Density-matrix conditions for a seven-site piece of the triangular lattice in the Hubbard model

The sites, with one orbital each, lie on a triangular grid:

 1   2   3
       4   5   6
             7

The nine nearest-neighbour bonds are 1–2–…–7, 2–4, 3–5 and 5–7. The Hamiltonian is H = −t Σ hᵢⱼ + U Σ nᵢ↑nᵢ↓, where hᵢⱼ = Σσ (c†ᵢσ cⱼσ + h.c.) hops along a bond. Here t = 1 and U = 6, so energies are in units of t.

We bound E₀, the lowest energy of this finite lattice model with seven electrons and any spin, by minimizing ⟨H⟩ under conditions that every two-electron density matrix obeys. The dual solutions are verified in interval arithmetic.

Bounds are rounded outwards (lower ones down, upper ones up, after a tiny safety margin that can shift even round values). Gaps, gains and their percentages come from the printed numbers.

The one-electron levels are −2.885, −1.635, −0.434, 1 (three times) and 1.954, so seven free electrons leave an open shell, with one in the three orbitals at 1. The best determinant found gives E₀ ≤ −2.276 and a Lanczos vector of spin 1/2 over 1225 determinants gives E₀ ≤ −2.949, a correlation energy of 0.673.

Averaged over spin rotations and the four permutations of the sites that preserve H, the one- and two-electron density matrices have 287 distinct entries, which fix ⟨H⟩ and are tied by ⟨Σnᵢ⟩ = 7 and ⟨c†c(Σnᵢ − 7)⟩ = 0. Condition D asks for ⟨A†A⟩ ≥ 0 for every combination A of products cc, which gives blocks of 28 singlet and 21 triplet pairs. Alone, it lets all 21 electron pairs take the ground state of two electrons with the one-body terms divided by 6. That energy is at least −0.8030 for a singlet and −0.7533 for a triplet, so E₀ ≥ 21×(−0.8030) = −16.8630. This puts 5.80 electrons in one orbital.

Q does the same for c†c†, and G for c†c less a constant, with 49 charge and 49 spin operators. T1 and T2 ask for ⟨A†A + AA†⟩ ≥ 0 with A made of ccc or of c†cc, in which three-electron terms cancel; T2 has 343 spin-½ and 147 spin-3/2 operators. Symmetry splits the blocks further.

conditions | largest block | seconds | E₀ ≥ | gap/correlation energy
DQ | 17 | 0.06 | −4.952 | 298%
DG | 27 | 0.1 | −3.657 | 105%
DQG | 27 | 0.1 | −3.516 | 84%
DQG + T1 | 50 | 0.3 | −3.161 | 32%
DQG + T2 terms within a bond | 35 | 0.2 | −3.475 | 78%
DQG + T2 terms on any two sites | 71 | 0.3 | −3.276 | 49%
DQG + T1 + T2 | 155 | 1.7 | −3.063 | 17%
DQG at Sᶻ = ½, without the spin average | 53 | 0.8 | −3.386 | 65%

The optima found violate the missing conditions by these lowest eigenvalues, for A with a unit vector of coefficients over distinct products of spin orbitals.

optimum | Q (singlet, triplet) | G (charge, spin) | T1 (spin ½, 3/2) | T2 (spin ½, 3/2)
D | −2.3, −2.3 | −5.1, −14 | −2.4, −2.4 | −14, −14
DQ | imposed | −0.49, −0.52 | −0.17, −0.15 | −0.61, −0.58
DG | −0.071, −0.013 | imposed | −0.097, −0.064 | −0.14, −0.086
DQG | imposed | imposed | −0.072, −0.069 | −0.12, −0.084
DQG + T1 | imposed | imposed | imposed | −0.038, −0.037

A most violated T2 operator at the DQG optimum has 3%, 70% and 27% of its weight on one, two and three sites. Of the 0.453 that T1 and T2 gain together, T1 alone brings 78% and T2 within bonds 9%. Taking one block out of DQG lowers its unrounded bound by 0.294 for G's spin block, 0.131 for Q's singlets, 0.121 for D's singlets and 0.057 for G's charge block, and by under 0.001 for D's triplets or Q's triplets. Some of the uncertified optimal moments compare with the symmetry-averaged trial state's as follows.

moment | DQ | DQG | all five | trial state
⟨n₁⟩ | 1.023 | 1.012 | 1.002 | 0.998
⟨n₂⟩ | 1.015 | 1.012 | 0.994 | 0.987
⟨n₃⟩ | 0.993 | 1.000 | 1.024 | 1.037
⟨n₅⟩ | 0.989 | 0.987 | 0.989 | 0.991
⟨n₆⟩ | 0.994 | 0.994 | 0.983 | 0.975
⟨n₁↑n₁↓⟩ | 0.051 | 0.047 | 0.040 | 0.036
⟨n₂↑n₂↓⟩ | 0.058 | 0.071 | 0.069 | 0.064
⟨n₃↑n₃↓⟩ | 0.039 | 0.060 | 0.071 | 0.072
⟨n₅↑n₅↓⟩ | 0.050 | 0.063 | 0.074 | 0.074
⟨n₆↑n₆↓⟩ | 0.035 | 0.053 | 0.049 | 0.045
⟨h₁₂⟩ | 1.341 | 0.963 | 0.931 | 0.904
⟨h₂₃⟩ | 0.480 | 0.543 | 0.560 | 0.553
⟨h₃₄⟩ | 0.825 | 0.598 | 0.273 | 0.074
⟨h₃₅⟩ | 0.671 | 0.637 | 0.706 | 0.756
⟨h₅₆⟩ | 0.639 | 0.596 | 0.455 | 0.339
⟨S₁·S₂⟩ | −1.224 | −0.537 | −0.508 | −0.489
⟨S₂·S₃⟩ | −0.172 | −0.143 | −0.212 | −0.250
⟨S₃·S₄⟩ | −0.584 | −0.172 | 0.054 | 0.199
⟨S₃·S₅⟩ | −0.351 | −0.194 | −0.295 | −0.379
natural occupation 3 | 1.696 | 1.437 | 1.377 | 1.379
natural occupation 4 | 0.580 | 0.701 | 0.887 | 1.000
natural occupation 5 | 0.476 | 0.572 | 0.562 | 0.579

As U varies, the first three rungs give these lower bounds.

U | best determinant | trial spin | E₀ ≤ | DQ | DG | DQG | last gap/correlation energy
−4 | −16.827 | 1/2 | −17.713 | −84.001 | −19.096 | −18.859 | 129%
1 | −7.215 | 1/2 | −7.314 | −7.613 | −7.425 | −7.370 | 57%
2 | −5.562 | 1/2 | −5.968 | −6.773 | −6.286 | −6.169 | 50%
4 | −3.289 | 1/2 | −4.040 | −5.676 | −4.678 | −4.532 | 66%
8 | −1.727 | 1/2 | −2.305 | −4.420 | −2.969 | −2.845 | 93%
16 | −0.872 | 1/2 | −1.212 | −3.155 | −1.643 | −1.584 | 109%